Weighted clusters for a compass–Heisenberg-type model on the doubly decorated square lattice, K = (1, 1, 1), J = 0.3

Spins 1/2 with Pauli matrices σ = (X, Y, Z) sit on the infinite square lattice with two extra sites in a row on every bond. Its 2D cell has five sites (A, B1, B2, C1, C2), and C2(0,−1) is C2 shifted by (0,−1) cells. Each cell's six bonds form three symmetry classes:
class 1, K₁ = 1: x-bond A–B1; z-bond A–B2 (making three-site paths)
class 2, K₂ = 1: y-bonds A–C1, A–C2 (making three-site paths)
class 3, K₃ = 1: x-bond B2–C2(0,−1); z-bond B1–C1(−1,0) (making dimers)
H = Σ K σᵞᵢσᵞⱼ + J Σ σᵢ·σⱼ counts each bond once, with J = 0.3. Here γ is the bond's own axis. Bound the ground-state energy per site, e.

Bounds are rounded outwards (lower ones down, upper ones up). Unless stated otherwise, gaps and percentages come from the printed numbers.

Let k₁, k₂, k₃ be the means of ⟨σᵞσᵞ⟩ over each class and c₁, c₂, c₃ those of ⟨σ·σ⟩ over each class. Then e = 0.4 k₁ + 0.4 k₂ + 0.4 k₃ + 0.12 c₁ + 0.12 c₂ + 0.12 c₃. A symmetry that permutes the bonds' axes permutes X, Y and Z with them, by a rotation that includes time reversal if the permutation is odd. One bond is diagonal in Bell states, with levels −1.9, −0.7, 1.3, 1.3. Term by term, e ≥ −(6/5) × 1.9 = −2.2800.

Any state bounds e from above. These repeat a unit along the given cell vectors, perhaps with commuting or disjoint gates on top, so that interval arithmetic can evaluate them on the infinite lattice.
optimized unit | repeated by | e ≤
ten unentangled spins | (1,1) (1,−1) | −0.8454
ten spins with 12 commuting gates exp(−iθSᶻSᶻ), one a bond, in local axes | (1,1) (1,−1) | −1.1574
one 15-site and one 5-site cluster | (2,−2) (1,1) | −1.1545
one 10-site cluster joined by one 4-site and one 2-site gate | (1,1) (1,−1) | −1.2110

For Anderson's cluster bound, spread one cell's total couplings, 2 for k₁, 2 for k₂, 2 for k₃, 0.6 for c₁, 0.6 for c₂ and 0.6 for c₃, over the matching terms in a cluster, to make an operator W. Averaged over its symmetry copies, ⟨W⟩ = 5e in the ground state, so e ≥ λ/5 for its lowest eigenvalue λ. The weights can be tuned, and other terms added with weights that cancel over equivalent places, since neither changes that average. These are four of 34 clusters tried with tuned weights, each the best trade-off of bound and simplicity in its size range, except II, picked as a weaker contrast:
I, B1 with its two neighbours and three further sites: B1, A, C1(−1,0), B2, C2, A(−1,0)
II, A with its four neighbours and two further sites: A, B1, B2, C1, C2, B1(1,0), B2(0,1)
III, C1 with its two neighbours and five further sites: C1, A, B1(1,0), B2, C2, B1, A(1,0), B2(0,1)
IV, A with its four neighbours and six further sites: A, B1, B2, C1, C2, B1(1,0), B2(0,1), C1(−1,0), C2(0,−1), A(−1,0), A(0,−1)

The table has certified lower bounds on e, with the number of free weights in brackets. The gap is from a row's best bound to the best trial state's energy, relative to that energy's magnitude, 1.2110.
cluster | sites | bonds by class | equal weights | tuned weights | added pair terms | added four-site terms | gap | seconds
I | 6 | 2+2+1 | −1.4081 | −1.3700 (4) | −1.3634 (9) | none free | 13% | 0.2
II | 7 | 2+2+2 | −1.3941 | none free | none free | none free | 15% | <0.1
III | 8 | 3+2+2 | −1.3430 | −1.3114 (8) | −1.3037 (37) | not run | 7.7% | 0.5
IV | 11 | 2+4+4 | −1.3978 | −1.2783 (4) | −1.2673 (11) | not run | 4.6% | 3
On IV, tuned weights close 64% of the gap from −1.3978 and added pair terms 5.9%. The 6 sites of I beat the 7 of II by 0.0307.

Number the sites of IV from 1 to 11. Each row's terms share its weight evenly.
for | terms | equal weight | mean in a ground state of that W | tuned weight
k₁ | 1–2, 1–3 | 2 | −0.636 | 2
k₂ | 1–4, 1–5 | 1 | −0.251 | 1.4
k₂ | 8–10, 9–11 | 1 | −0.842 | 0.6
k₃ | 2–8, 3–9 | 1 | −0.461 | 1.2
k₃ | 4–6, 5–7 | 1 | −0.957 | 0.8
c₁ | 1–2, 1–3 | 0.6 | −1.812 | 0.6
c₂ | 1–4, 1–5 | 0.3 | −0.561 | 0.5
c₂ | 8–10, 9–11 | 0.3 | −2.517 | 0.1
c₃ | 2–8, 3–9 | 0.3 | −1.125 | 0.5
c₃ | 4–6, 5–7 | 0.3 | −2.862 | 0.1
Equal weights let k₂ be −0.842 on 8–10 but −0.251 on the equivalent 1–4. Tuning gives these two terms the weights 0.30 and 0.70, and both means become −0.529 in a mixture of the tuned W's lowest states. With these rounded weights, interval Cholesky factorization proves W ≥ −6.3914, so e ≥ −1.2783.

That optimum still tells apart operators that the lattice makes equivalent. Added terms equalize the sets (a), (b) and (c) in turn, each the best of up to four tried, using three of the seven further free weights.
set | added terms | mean just before its turn | weight
(a) | X₂X₈, Z₃Z₉ | −0.750 | −1.098
(a) | X₄X₆, Z₅Z₇ | −0.676 | 1.098
(b) | X₁X₆, Z₁Z₇ | 0.209 | 0.309
(b) | X₂X₁₀, Z₃Z₁₁ | 0.122 | −0.309
(c) | Y₁Y₆, Y₁Y₇ | 0.322 | 0.212
(c) | Y₂Y₁₀, Y₃Y₁₁ | 0.306 | −0.212
The ten earlier weights are now 2, 1.682, 0.318, 1.044, 0.956, 0.6, 0.51, 0.09, 0.856, −0.256. With this rounding, W ≥ −6.3394, so e ≥ −1.2679, a gain of 0.0104. With unrounded weights, the three steps bring 71%, 26% and 3% of the gain. The table's −1.2673 comes from a separate certificate, with all eleven free weights tuned to seven decimals.

The best lower bound is the table's entry for IV with added pair terms, whose certificate isn't printed. So −1.2673 ≤ e ≤ −1.2110, which is 0.3656 to 0.4219 below the unentangled state's −0.8454. Diagonalizing 10 sites with periods (1,1) (1,−1) gives an uncertified −1.2738, which the lower bound rules out for the infinite lattice.
uncertified mean | optimum of cluster IV | best trial state | difference × coefficient in e
k₁ | −0.4615 | −0.4263 | 0.0141
k₂ | −0.5145 | −0.5310 | −0.0066
k₃ | −0.7463 | −0.7125 | 0.0135
c₁ | −1.3080 | −1.2791 | 0.0035
c₂ | −1.2962 | −1.0481 | 0.0298
c₃ | −2.2153 | −2.1993 | 0.0019
The last column adds up to 0.0562, which differs from cluster IV's gap of 0.0563 owing to rounding.

Retuning cluster IV, without added terms, at other values of J gives these bounds, beside some of its uncertified means:
J | e ≥ | c₁ | c₂ | c₃
−0.3 | −0.8612 | 0.39 | 0.30 | 0.76
−0.1 | −0.7567 | 0.30 | 0.06 | 0.73
0.1 | −0.8995 | −1.28 | −1.14 | −2.19
0.5 | −1.6652 | −1.33 | −1.28 | −2.25
0.7 | −2.0551 | −1.33 | −1.30 | −2.25
1.1 | −2.8385 | −1.34 | −1.32 | −2.25
Used as a trial state at another J, the original ground state has energy e + (0.4 c₁ + 0.4 c₂ + 0.4 c₃)(J − 0.3), which can't be below that row's bound. Since e ≤ −1.2110, J = 1.1 gives 0.4 c₁ + 0.4 c₂ + 0.4 c₃ ≥ (−2.8385 + 1.2110)/0.8 ≥ −2.035 and J = 0.1 gives 0.4 c₁ + 0.4 c₂ + 0.4 c₃ ≤ (−0.8995 + 1.2110)/(−0.2) ≤ −1.557.